Ground-state bootstrap of a circuit of five Josephson junctions on three islands

Superconducting islands 1, 2 and 3 and the ground, 0, are joined by the junctions 1–0, 1–2, 1–3 (area 2, flux phase π/2), 2–0 (area 0.75, two pairs at a time) and 3–0 (two pairs at a time). A junction of the default area, 1, has capacitance C and Josephson energy 1, in units of e²/2C. A further capacitance C joins each of 1–0, 2–0 and 3–0. H = 4nᵀc⁻¹n + V, where c is the capacitance matrix in units of C, nⱼ = −i ∂/∂φⱼ counts Cooper pairs, with no cut-off, and
  V = −cos φ₁ + 2 sin(φ₁ − φ₃) − cos(φ₁ − φ₂) − 0.75 cos 2φ₂ − cos 2φ₃.
Bound the ground energy E₀ on both sides.

Bounds are rounded outwards (lower ones down, upper ones up). Gaps and growth factors come from the printed numbers.

Here c = [5, −1, −2; −1, 2.75, 0; −2, 0, 4], so the charging energy is 1.1n₁² + 0.8n₁n₂ + 1.1n₁n₃ + 1.6n₂² + 0.4n₂n₃ + 1.275n₃². The ground state is invariant under (φ₁, φ₂, φ₃) → (−φ₁, −φ₂, −φ₃ + π). For an angle θ, write i[H, θ] = 2κm with [θ, m] = i, and V′ = i[m, V]. The stationarity of m sin tθ is the recursion 2κt⟨m cos tθ m⟩ = ⟨V′ sin tθ⟩ − ½κt³⟨cos tθ⟩. For instance, at t = 1:
  θ = φ₁: κ = 1.1, m = (22n₁ + 8n₂ + 11n₃)/22, V′ = (11 sin φ₁ + 11 cos(φ₁ − φ₃) + 7 sin(φ₁ − φ₂) + 6 sin 2φ₂ + 11 sin 2φ₃)/11
    ⟨m cos θ m⟩ = (110 − 121⟨cos φ₁⟩ + 70⟨cos φ₂⟩ + 110⟨sin φ₃⟩ − 110⟨cos 2φ₁⟩ + 110⟨sin(2φ₁ − φ₃)⟩ − 70⟨cos(2φ₁ − φ₂)⟩ − 60⟨cos(φ₁ + 2φ₂)⟩ − 110⟨cos(φ₁ + 2φ₃)⟩ + 110⟨cos(φ₁ − 2φ₃)⟩ + 60⟨cos(φ₁ − 2φ₂)⟩)/484
  θ = φ₁ − φ₃: κ = 1.275, m = (22n₁ + 8n₂ − 29n₃)/51, V′ = (22 sin φ₁ + 102 cos(φ₁ − φ₃) + 14 sin(φ₁ − φ₂) + 12 sin 2φ₂ − 58 sin 2φ₃)/51
    ⟨m cos θ m⟩ = (880⟨cos φ₃⟩ + 2320⟨cos(φ₁ + φ₃)⟩ − 2601⟨cos(φ₁ − φ₃)⟩ + 560⟨cos(φ₂ − φ₃)⟩ − 880⟨cos(2φ₁ − φ₃)⟩ + 4080⟨sin(2φ₁ − 2φ₃)⟩ − 560⟨cos(2φ₁ − φ₂ − φ₃)⟩ − 480⟨cos(φ₁ + 2φ₂ − φ₃)⟩ − 2320⟨cos(φ₁ − 3φ₃)⟩ + 480⟨cos(φ₁ − 2φ₂ − φ₃)⟩)/10404

For a real periodic F, H is the local energy ε = (H exp F)/exp F plus a positive form in the operators ∂ⱼ − ∂ⱼF. Take
  F = 0.38 cos φ₁ − 0.65 sin(φ₁ − φ₃) + 0.32 cos(φ₁ − φ₂) + 0.11 cos 2φ₂ + 0.15 cos 2φ₃
  ∂₁F = −0.38 sin φ₁ − 0.65 cos(φ₁ − φ₃) − 0.32 sin(φ₁ − φ₂)
  ∂₂F = 0.32 sin(φ₁ − φ₂) − 0.22 sin 2φ₂
  ∂₃F = 0.65 cos(φ₁ − φ₃) − 0.3 sin 2φ₃
  ε = (−433711 − 465600 cos φ₁ − 68096 cos φ₂ − 108680 sin φ₃ + 63536 cos 2φ₁ − 67584 cos(φ₁ + φ₂) + 113100 sin(φ₁ + φ₃) + 937000 sin(φ₁ − φ₃) − 313600 cos(φ₁ − φ₂) − 36800 cos 2φ₂ + 58240 sin(φ₂ − φ₃) − 188000 cos 2φ₃ − 108680 sin(2φ₁ − φ₃) + 68096 cos(2φ₁ − φ₂) + 26752 cos(φ₁ + 2φ₂) + 50160 cos(φ₁ + 2φ₃) − 50160 cos(φ₁ − 2φ₃) − 26752 cos(φ₁ − 2φ₂) − 215475 cos(2φ₁ − 2φ₃) − 58240 sin(2φ₁ − φ₂ − φ₃) + 77824 cos(2φ₁ − 2φ₂) − 22880 sin(φ₁ + 2φ₂ − φ₃) − 113100 sin(φ₁ − 3φ₃) + 26880 cos(φ₁ − φ₂ + 2φ₃) − 26880 cos(φ₁ − φ₂ − 2φ₃) + 22880 sin(φ₁ − 2φ₂ − φ₃) + 67584 cos(φ₁ − 3φ₂) + 30976 cos 4φ₂ + 10560 cos(2φ₂ + 2φ₃) − 10560 cos(2φ₂ − 2φ₃) + 45900 cos 4φ₃)/800000
A sum of squares proves ε ≥ −2.26, so E₀ ≥ −2.26.

At level L, an operator O combines products of up to L of V's exponentials, and of up to L − 1 with one nⱼ. Every state has ⟨O†O⟩ ≥ 0, and the ground state is stationary and has ⟨O†[H, O]⟩ ≥ 0 too. The least and greatest ⟨H⟩ that they allow bound E₀, by exactly checked semidefinite duals. The gap is from the lower bound to the best trial energy, relative to the energy gained from V, −E₀ ≈ 1.69.

L | operators | lower, from ⟨O†O⟩ alone | lower | upper | gap | seconds
1 | 14 | −2.61 | −2.29 | none | 0.35 | 0.1
2 | 94 | −1.725 | −1.704 | 0.32 | 0.0071 | 73

Trial states give E₀ ≤ −1.06 (a product state) and E₀ ≤ −1.692 (all |nⱼ| ≤ 9). With constraints left out at level 2:

restriction | lower | distance from the best trial energy grows by
no exponential multiplies an nⱼ | −1.752 | ×5.0
no new operator uses 2φ₂ | −1.721 | ×2.4
no new operator uses 2φ₃ | −1.732 | ×3.3

The constraints bound other means too. The last two columns are uncertified.

mean of | certified at level 2, with ⟨H⟩ ≤ the trial energy | an optimum of ⟨O†O⟩ ≥ 0 at level 1 | product state
cos φ₁ | [0.529, 0.606] | 0.74 | 0.70
cos(φ₁ − φ₂) | [0.441, 0.541] | 0.62 | 0.37

Second-order perturbation theory gives −2.428, which is provably too low. The harmonic approximation min V + ½Σω, with min V ≈ −4.844 and ω ≈ 2.27, 3.22, 3.36, gives −0.419, which is provably too high.